Density-matrix bounds for triplet AsO⁻ as its bond stretches, (12e, 8o)

The bond length is set to r = 1.4, 1.7, 2, 2.5, 2.9, 3.4 and 4.3 Å. At each point H is the Coulomb Hamiltonian of 12 electrons in the 8 natural orbitals of a ³A₂ CASSCF/cc-pVDZ solution, with 15 inner orbitals (8 a₁, 1 a₂, 3 b₁, 3 b₂) kept full. This finite model is defined by its integrals in double precision, and its lower bounds say nothing about the continuum.

Orbitals at 1.7 Å (C2v labels; main atomic weights):
1 (a₁): mainly s (σ); O 2s 83%, As 4s 13%
2 (a₁): σ on As; As 4s 77%, O 2p 9%
3 (b₁), 4 (b₂): π; O 2p 68%, As 4p 32%
5 (a₁): σ; O 2p 67%, As 4p 30%
6 (b₁), 7 (b₂): π*; As 4p 68%, O 2p 31%
8 (a₁): σ*; As 4p 55%, O 2p 22%

E(r) is H's lowest triplet eigenvalue, in millihartree (mEh) from −2308.981 hartree. The correlation energy will mean its depth below Φ, the high-spin determinant of these orbitals with most weight in that state. How do the lower bounds hold up along this path, and what do they prove about its shape?

Energy bounds are rounded outwards (lower ones down, upper ones up). The gaps and percentages that follow come from the printed numbers.

⟨H⟩ is linear in the one- and two-electron density matrices (the moments), so its minimum under conditions that every state obeys is a lower bound, here certified in interval arithmetic. The minimizing moments are called the optimum. With annihilators a, occupations n = a†a and their total N, ⟨B†B⟩ ≥ 0 for any linear combination B of monomials aa (D), a†a† (Q) or a†a (G). For aaa (T1) or a†aa (T2), the three-electron terms cancel in ⟨B†B + BB†⟩ ≥ 0. With S_z = S = 1, the sum rules are ⟨X(N↑ − 7)⟩ = ⟨X(N↓ − 5)⟩ = ⟨XS₊⟩ = 0 for X = 1 or a†a.

Full CI gives the trial state Ψ (³A₂), which is numerically exact, so the gaps below are the lower bounds' own slack.
r | natural occupations | weight of Φ | correlation energy | E ≤
1.4 Å | 2.00 2.00 1.99 1.99 1.98 1.01 1.01 0.02 | 0.98 | 38.0 | 52.971
1.7 Å | 2.00 2.00 1.96 1.96 1.95 1.04 1.04 0.05 | 0.94 | 68.5 | −68.905
2 Å | 2.00 2.00 1.93 1.93 1.91 1.07 1.07 0.09 | 0.89 | 105 | −50.676
2.5 Å | 2.00 2.00 1.82 1.82 1.82 1.18 1.18 0.19 | 0.75 | 168 | 14.54
2.9 Å | 2.00 2.00 1.69 1.69 1.63 1.31 1.31 0.37 | 0.56 | 224 | 47.46
3.4 Å | 2.00 2.00 1.99 1.99 1.26 1.01 1.01 0.74 | 0.44 | 159 | 60.6
4.3 Å | 2.00 2.00 2.00 2.00 1.06 1.00 1.00 0.94 | 0.29 | 236 | 64.2
At 2.9 Å, 3.4 Å and 4.3 Å, Φ is a poor reference. It may lie well above the Hartree–Fock determinant, which would make the relative gaps there look smaller.

Lower bounds, with each gap as a share of the correlation energy:
r | DQ | DQG | DQG+T1 | DQG+T1+T2
1.4 Å | −38.2 (240%) | 52.182 (2.1%) | 52.401 (1.5%) | 52.959 (0.032%)
1.7 Å | −258.6 (277%) | −71.20 (3.4%) | −70.903 (2.9%) | −69.019 (0.17%)
2 Å | −367 (301%) | −56.52 (5.6%) | −55.97 (5.0%) | −51.824 (1.1%)
2.5 Å | −479 (294%) | 0.78 (8.2%) | 2.47 (7.2%) | 9.05 (3.3%)
2.9 Å | −552 (268%) | 28.86 (8.3%) | 31.05 (7.3%) | 36.35 (5.0%)
3.4 Å | −624 (431%) | 36.1 (15%) | 37.6 (14%) | 38.6 (14%)
4.3 Å | −690 (320%) | 32.8 (13%) | 33.5 (13%) | 33.7 (13%)
mean seconds | 0.6 | 0.9 | 1.7 | 11

Next is the DQG optimum, uncertified. An eigenvalue is the least value of a condition's mean square over B with coefficients of norm 1 (– if above −10⁻⁵). At 2.5 Å, 2.9 Å, 3.4 Å and 4.3 Å another triplet is so close that the optimum may resemble a mixture of states.
r | DQG gap | largest difference from Ψ's occupations | T1 eigenvalue | T2 eigenvalue | gap closed by T1
1.4 Å | 0.789 | 0.0010 | −0.00072 | −0.0010 | 28%
1.7 Å | 2.295 | 0.0041 | −0.0013 | −0.0034 | 13%
2 Å | 5.844 | 0.015 | −0.0040 | −0.011 | 9.4%
2.5 Å | 13.76 | 0.053 | −0.020 | −0.038 | 12%
2.9 Å | 18.60 | 0.087 | −0.031 | −0.050 | 12%
3.4 Å | 24.5 | 0.44 | −0.055 | −0.067 | 6.1%
4.3 Å | 31.4 | 0.45 | −0.058 | −0.058 | 2.2%

At 1.7 Å, Ψ has the leading weights |22222110⟩ 0.940, |22112220⟩ 0.021, |22121211⟩ 0.013 (digits are occupations of that point's natural orbitals, in order). The DQG optimum violates T1, for example on orbitals 2 [σ on As], 3, 4 [π] and 6, 7 [π*]. Take B₁ = a₄↓a₃↓a₂↓, B₂ = a₇↓a₆↓a₂↓ and B₃ = a₇↓a₃↓a₂↓ (braces are anticommutators).
rounded mean of | Ψ | DQG
{B₁†, B₁} = n₂↓n₃↓n₄↓ + (1−n₂↓)(1−n₃↓)(1−n₄↓) = 1 − n₂↓ − n₃↓ − n₄↓ + n₂↓n₃↓ + n₂↓n₄↓ + n₃↓n₄↓ | 0.94888 | 0.94685
{B₂†, B₂} = n₂↓n₆↓n₇↓ + (1−n₂↓)(1−n₆↓)(1−n₇↓) | 0.02405 | 0.02618
{B₃†, B₃} = n₂↓n₃↓n₇↓ + (1−n₂↓)(1−n₃↓)(1−n₇↓) | 0.01337 | 0.01326
{B₁†, B₂} = [n₂↓ + (1−n₂↓)]a†₃↓a†₄↓a₇↓a₆↓ = a†₃↓a†₄↓a₇↓a₆↓ | −0.14263 | −0.15167
{B₁†, B₃} = [n₂↓n₃↓ − (1−n₂↓)(1−n₃↓)]a†₄↓a₇↓ = −(1 − n₂↓ − n₃↓)a†₄↓a₇↓ | −0.00531 | −0.01005
{B₂†, B₃} = [n₂↓n₇↓ − (1−n₂↓)(1−n₇↓)]a†₆↓a₃↓ = −(1 − n₂↓ − n₇↓)a†₆↓a₃↓ | 0.00528 | 0.00735
For B = B₁ + 6B₂ − 3B₃, the last column gives ⟨B†B + BB†⟩ = 0.94685 + 36×0.02618 + 9×0.01326 − 12×0.15167 + 6×0.01005 − 36×0.00735 = −0.01567, against 0.06523 in Ψ. Alone, this 3×3 block gains next to nothing.

That optimum also violates T2, for example on orbitals 3 [π], 5 [σ], 6 [π*] and 8 [σ*]. Take B₁ = a†₃↑a₈↓a₆↓ and B₂ = a†₈↑a₈↓a₅↓.
rounded mean of | Ψ | DQG
{B₁†, B₁} = (1−n₃↑)n₆↓n₈↓ + n₃↑(1−n₆↓)(1−n₈↓) = n₃↑ − n₃↑n₆↓ − n₃↑n₈↓ + n₆↓n₈↓ | 0.9479 | 0.9438
{B₂†, B₂} = n₅↓(1−n₈↑)n₈↓ + (1−n₅↓)n₈↑(1−n₈↓) | 0.0008 | −0.0001
{B₁†, B₂} = [n₈↓ + (1−n₈↓)]a†₆↓a†₈↑a₅↓a₃↑ = a†₆↓a†₈↑a₅↓a₃↑ | −0.0138 | −0.0171
The last column's −0.0001 for B₂ is already impossible, and the cross term makes it worse. For B = B₁ + 33B₂, ⟨B†B + BB†⟩ = 0.9438 − 1089×0.0001 − 66×0.0171 = −0.2937, against 0.9083 in Ψ. Alone, this 2×2 block gains next to nothing.

At 4.3 Å, where the DQG gap is largest in mEh, Ψ has the leading weights |22221111⟩ 0.489, |22222110⟩ 0.287, |22220112⟩ 0.224. The DQG optimum violates T1, for example on orbitals 4, 7 [As 4pπ]. For B = a₇↓a₇↑a₄↓, {B†, B} = n₄↓n₇↑n₇↓ + (1−n₄↓)(1−n₇↑)(1−n₇↓) = 1 − n₄↓ − n₇↑ − n₇↓ + n₄↓n₇↑ + n₄↓n₇↓ + n₇↑n₇↓ has the rounded mean 0.000 in Ψ, but −0.051 in that optimum. Alone, this inequality gains next to nothing.

That optimum also violates T2, for example on orbitals 4 [As 4pπ], 5 [σ], 7 [As 4pπ] and 8 [σ*]. Take B₁ = a†₅↑a₇↑a₄↓ and B₂ = a†₈↓a₇↓a₄↓.
rounded mean of | Ψ | DQG
{B₁†, B₁} = n₄↓(1−n₅↑)n₇↑ + (1−n₄↓)n₅↑(1−n₇↑) = n₅↑ − n₄↓n₅↑ + n₄↓n₇↑ − n₅↑n₇↑ | 0.224 | 0.175
{B₂†, B₂} = n₄↓n₇↓(1−n₈↓) + (1−n₄↓)(1−n₇↓)n₈↓ | 0.243 | 0.141
{B₁†, B₂} = [n₄↓ + (1−n₄↓)]a†₇↑a†₈↓a₇↓a₅↑ = a†₇↑a†₈↓a₇↓a₅↑ | −0.233 | −0.171
In the last column the cross term's size exceeds the Cauchy–Schwarz limit √(0.175×0.141) = 0.157. For B = B₁ + B₂, ⟨B†B + BB†⟩ = 0.175 + 0.141 − 2×0.171 = −0.026, against 0.001 in Ψ. Alone, this 2×2 block gains next to nothing.

One point's lower bound and another's upper bound enclose E(4.3 Å) − E(1.7 Å), which the trial energies put at 133.105.
conditions | at least | at most | width over that
DQG | 32.8 − (−68.905) = 101.705 | 64.2 − (−71.20) = 135.4 | 25%
DQG+T1 | 33.5 − (−68.905) = 102.405 | 64.2 − (−70.903) = 135.103 | 25%
DQG+T1+T2 | 33.7 − (−68.905) = 102.605 | 64.2 − (−69.019) = 133.219 | 23%
DQG proves that 1.7 Å is the lowest of these points in this orbital space, whereas DQ cannot rule out 2 Å, 2.5 Å, 2.9 Å, 3.4 Å or 4.3 Å.